Charge transfer with four strictly correlated electrons on 6 sites of a triangular lattice

A finite lattice model has four electrons, at most two per site. Along two unit vectors at 60°, the sites are A (0,0), B (1,0), C (0,1), D (5,0), E (4,1), F (3,2):

  A B       D
   C       E
          F

The gate-screened pair energy 120(1/r − 1/√(r² + 36)) is rounded to w = 100, 41, 17, 16, 13, 11, 10, 9 at squared distances r² = 1, 4, 12, 13, 16, 19, 21, 25. A pair on one site has w = 150. For 0 ≤ x ≤ 1 the mean occupations are ρ = A 1 − x, B x, C 0.4 + x, D 1.1 − x, E 0.9, F 0.6. A plan is a mixture of configurations (lists of occupied sites) with these means, and V(x) is the least mean repulsion of any plan.

The pair energies are
    A   B   C   D   E   F
A 150 100 100   9  10  11
B     150 100  13  16  17
C         150  10  13  16
D             150 100  41
E                 150 100
F                     150

Lower bounds. For a potential u on the sites, let c be the least of repulsion minus summed u over the 90 configurations. Averaging over a plan gives V(x) ≥ c + Σ u_i ρ_i(x), a line of slope u_B + u_C − u_A − u_D. Each u below is optimal at the stated x, and a configuration that attains c is in brackets.
1. At x = 0, u = (0, 10, 7, 81, 91, 36) has c = 242 − 179 = 63 (ACDE) and Σuρ = 195.4 − 64x, so V ≥ 258.4 − 64x.
2. At x = 1, u = (93, 105, 149, 0, 65, 19) has c = 296 − 372 = −76 (ACEE) and Σuρ = 222.5 + 161x, so V ≥ 146.5 + 161x.
3. Lines 1 and 2 cross at x ≈ 0.50, where u = (0, 10, 6, 36, 90, 35) has c = 191 − 81 = 110 (ABDF) and Σuρ = 144 − 20x, so V ≥ 254 − 20x.
4. Lines 2 and 3 cross at x ≈ 0.59, where u = (0, 12, 8, 29, 94, 48) has c = 254 − 154 = 100 (ABEF) and Σuρ = 148.5 − 9x, so V ≥ 248.5 − 9x.

Upper bounds. At both ends, and wherever the highest line changes, a plan attains it:
x = 0: 0.5 ADEF + 0.4 ACDE + 0.1 ADDF costs 0.5·271 + 0.4·242 + 0.1·261 = 258.4.
Lines 1 and 3, x = 4.4/44 = 0.1: 0.5 ADEF + 0.4 ACDE + 0.1 BCDF costs 0.5·271 + 0.4·242 + 0.1·197 = 252.
Lines 3 and 4, x = 5.5/11 = 0.5: 0.5 BCDF + 0.4 ACEE + 0.1 ADEF costs 0.5·197 + 0.4·296 + 0.1·271 = 244.
Lines 4 and 2, x = 102/170 = 0.6: 0.5 BCDF + 0.4 ACEE + 0.1 BCEF costs 0.5·197 + 0.4·296 + 0.1·262 = 243.1.
x = 1: 0.5 BCEF + 0.4 BCCE + 0.1 BCDF costs 0.5·262 + 0.4·392 + 0.1·197 = 307.5.
Mixing neighbouring plans attains it in between, so V is exact throughout. Its greatest sag below its end-to-end chord is 44.76, and relative to that the largest gap was 39% with 2 lines and 2.3% with 3.

At a kink two potentials are optimal, so their difference stops a combination of counts n from fluctuating:
x | slope | in every optimal plan
0.1 | −64 → −20 | n(AB) − 44n(D) = −43
0.5 | −20 → −9 | 11n(F) + 2n(E) − 2n(A) − 9n(D) = 2, and also n(ACD) = 2
0.6 | −9 → 161 | 85n(C) + 61n(AB) = 146
For any bias b between −9 and 161, V(x) − bx is least at x = 0.6.